Quantum bond vibrations in an acyclic C₁₃H₁₅ skeleton

In a Su–Schrieffer–Heeger model without Coulomb terms, 13 π electrons in all, each of spin ½, move on 13 carbon atoms, bonded along 1–2–3–4–5–6–7–8–9–10–11, 4–12–13. The one-electron matrix h has −t on each of the 12 bonds, and each t is the coordinate of its own untruncated oscillator, with the potential (t − 1)²/κ and the quantum ω. In units of an unstrained bond's hopping, κ = 0.8 and ω = 0.1. Enclose the ground energy E, counted from the free oscillators' zero-point energy.

Bounds are rounded outwards (lower ones down, upper ones up), and both terms of a bond's energy are rounded so as to lower it. The tables' gaps come from the printed numbers.

At t = 1, det(x + h) = x(x² − 2)(x³ + x² − 2x − 1)(x³ − x² − 2x + 1)(x⁴ − 5x² + 3). The occupied Hückel levels are −2.074, −1.802, −1.414, −1.247, −0.835, −0.445, 0, the last singly, which before rounding give −15.635. A Lewis structure that doubles 2–3, 4–5, 6–7, 8–9, 10–11, 12–13, at t = 1.8, gives E ≤ −6·2.8 = −16.8.

At any geometry the electrons' energy is at least −tr|X|, with X = h − μ, and tr|X| ≤ tr(A + XA⁻¹X)/2 for every matrix A > 0. That is quadratic in the t's, so H lies above a set of softened harmonic oscillators. For μ = 0 and a diagonal A, each atom adds −A/2. A bond gains −ct², with c the mean of 1/A on its two atoms, and its ground energy is −c/(1 − κc) + (ω/2)(√(1 − κc) − 1).
A = 2.2, as in McClelland's bound, gives E ≥ −13·1.1 − 12(0.7143 + 0.0102) = −22.994. Better, take A = 1.7 on the three atoms with one bond, 2.2 on the nine atoms with two bonds and 2.6 on the one atom with three bonds:
three bonds of type 1–2: c = 195/374, 1 − κc = 109/187, energy −0.8945 − 0.0119
six bonds of type 2–2: c = 5/11, 1 − κc = 7/11, energy −0.7143 − 0.0102
three bonds of type 2–3: c = 60/143, 1 − κc = 95/143, energy −0.6316 − 0.0093
So E ≥ −(3·1.7 + 9·2.2 + 1·2.6)/2 − 3·0.9064 − 6·0.7245 − 3·0.6409 = −22.7389.

From above, relaxing the bonds to t = 1 + κp, with p the bond order, moves the levels to −3.05, −2.71, −2.17, −1.98, −1.41, −0.84, 0, at an elastic cost of 4.370. From the unrounded levels, that determinant gives E ≤ −19.946, and mixing in states with one phonon and one electron–hole pair gives E ≤ −19.990 (20 ms). The tables give upper minus lower bound relative to the upper bound's gain over Hückel, here 4.355. The choice A = |X|, with μ at the Fermi level, makes the inequality exact at one geometry, but here μ lies on the half-filled level, so |X| is singular. The first two rows are worked above, and the last bound is a separate certificate with a full matrix A.
A | E ≥ | gap
a number | −22.994 | 69%
by number of bonds | −22.7389 | 63%
optimized (9 ms) | −20.355 | 8.4%

The optimized A leaves frequencies of 0.23, 0.33, 0.37, 0.43, 0.45, 0.66, 0.72, 0.75, 0.78, 0.79, 0.81, 0.82 times ω. Against the determinant it loses 0.409, 41% of that in the potential's minimum and 59% in zero-point energy, while the phonon admixture gains 0.044. Uncertified:
bonds | relaxed t | mean t in the lower bound
1–2 | 1.70 | 1.70
2–3 | 1.37 | 1.37
3–4 | 1.57 | 1.55
4–5 | 1.42 | 1.41
4–12 | 1.27 | 1.28
5–6 | 1.54 | 1.53
6–7 | 1.52 | 1.51
7–8 | 1.45 | 1.45
8–9 | 1.60 | 1.59
9–10 | 1.35 | 1.35
10–11 | 1.71 | 1.70
12–13 | 1.75 | 1.74

one change | range of relaxed t | E ≥, optimized A | E ≤ | gap
ω = 0.03 | as above | −20.176 | −19.959 | 5.0%
ω = 0.3 | as above | −20.791 | −20.064 | 16%
ω = 0.5 | as above | −21.176 | −20.126 | 23%
ω = 1 | as above | −22.040 | −20.248 | 39%
κ = 0.1 | 1.04 to 1.09 | −16.262 | −16.175 | 16%
κ = 0.2 | 1.08 to 1.18 | −16.852 | −16.716 | 13%
κ = 0.3 | 1.12 to 1.27 | −17.437 | −17.259 | 11%
κ = 1.2 | 1.37 to 2.14 | −22.721 | −22.199 | 8.0%
κ = 1.5 | 1.42 to 2.44 | −24.524 | −23.871 | 7.9%